Extinction rate of a population with one-way infection and erosion

Each site of an infinite chain is empty (0) or holds a particle (1). Strings of adjacent sites change as follows:
1 → 0 at rate 1
10 → 11 at rate 1
10 → 00 and 01 → 00 at rate 1 each
Bound the gap α above the empty state: the supremum of the rates at which the mean particle number decays exponentially from every finite start.

Bounds are rounded outwards (lower ones down, upper ones up). Percentages come from the printed bounds.

Let [w] count the occurrences of a pattern w, with * for any site, and let a prime denote the expected rate of change. Empty sites can be eliminated, as in [10] = [1] − [11]. Then
[1]′ = −2[1] + [11]
[11]′ = [1] − 5[11] + [1*1] + [111]
[1*1]′ = [11] − 6[1*1] + [111] + [1**1] + [1*11]
[111]′ = [11] + [1*1] − 7[111] + [1*11] + [1111]

Lower bounds. These equations need not close. It is enough to find a combination F, at least a multiple of the particle number, with F′ ≤ −γF in every finite configuration; then α ≥ γ.
- F = [1] has F′ = −2[1] + [11]. On the configurations 1, 11, 101, 111, 1001, 1011, 1101, 1111, −F′/F is 2.00, 1.50, 2.00, 1.33, 2.00, 1.67, 1.67, 1.25. In general −F′ − F = [01] ≥ 0, so α ≥ 1.
- F = 3[1] + [11] has F′ = −5[1] − 2[11] + [1*1] + [111]. On the configurations 1, 11, 101, 111, 1001, 1011, 1101, 1111, −F′/F is 1.67, 1.71, 1.50, 1.55, 1.67, 1.60, 1.60, 1.47. In general −F′ − 1.25F = 0.25[01] + [001] + 2[011] ≥ 0, so α ≥ 1.25.
- F = 8[1] + 3[11] + [1*1] + [111] = 8[1] + 3[11] + [101] + 2[111] has F′ = −13[1] − 5[11] − 2[1*1] − 3[111] + [1**1] + 2[1*11] + [1111]. On the configurations 1, 11, 101, 111, 1001, 1011, 1101, 1111, −F′/F is 1.63, 1.63, 1.65, 1.69, 1.56, 1.54, 1.61, 1.62. In general −F′ − 1.45F = 0.4[010] + 0.15[111] + [0001] + 2.45[0011] + [0101] + 4[0111] + 0.55[1010] ≥ 0, so α ≥ 1.45.

Upper bounds. Ending the process once its particles span more than 3 sites only speeds the decay. The shapes 1, 11, 101, 111 then have the generator G = [[−4,1,0,0], [4,−5,0,1], [6,0,−8,1], [0,4,1,−6]]. The vector f = (17, 35, 23, 40) has −Gf = (33, 67, 42, 77) ≤ 1.95f, so α ≤ 1.95. Widths 2, 4, 6, 9, 12 with f optimized give 2.44, 1.75, 1.649, 1.63702, 1.63666 (the last in 3 s).

An F with F′ ≥ −γF likewise gives α ≤ γ. Linear programs over the patterns up to each length, verified in integers, give:
length | α ≥ | α ≤ | seconds
1 | 1.00 | 2.00 | 0.1
2 | 1.26 | 1.698 | 0.2
3 | 1.46 | 1.647 | 0.2
4 | 1.573 | 1.6381 | 0.2
5 | 1.616 | 1.63681 | 0.2
6 | 1.6306 | 1.63667 | 0.4
8 | 1.63612 | 1.63665 | 6

So 1.63612 ≤ α ≤ 1.63665, a width of 0.032% of the upper bound. Counts of single sites reach 61% of the upper bound.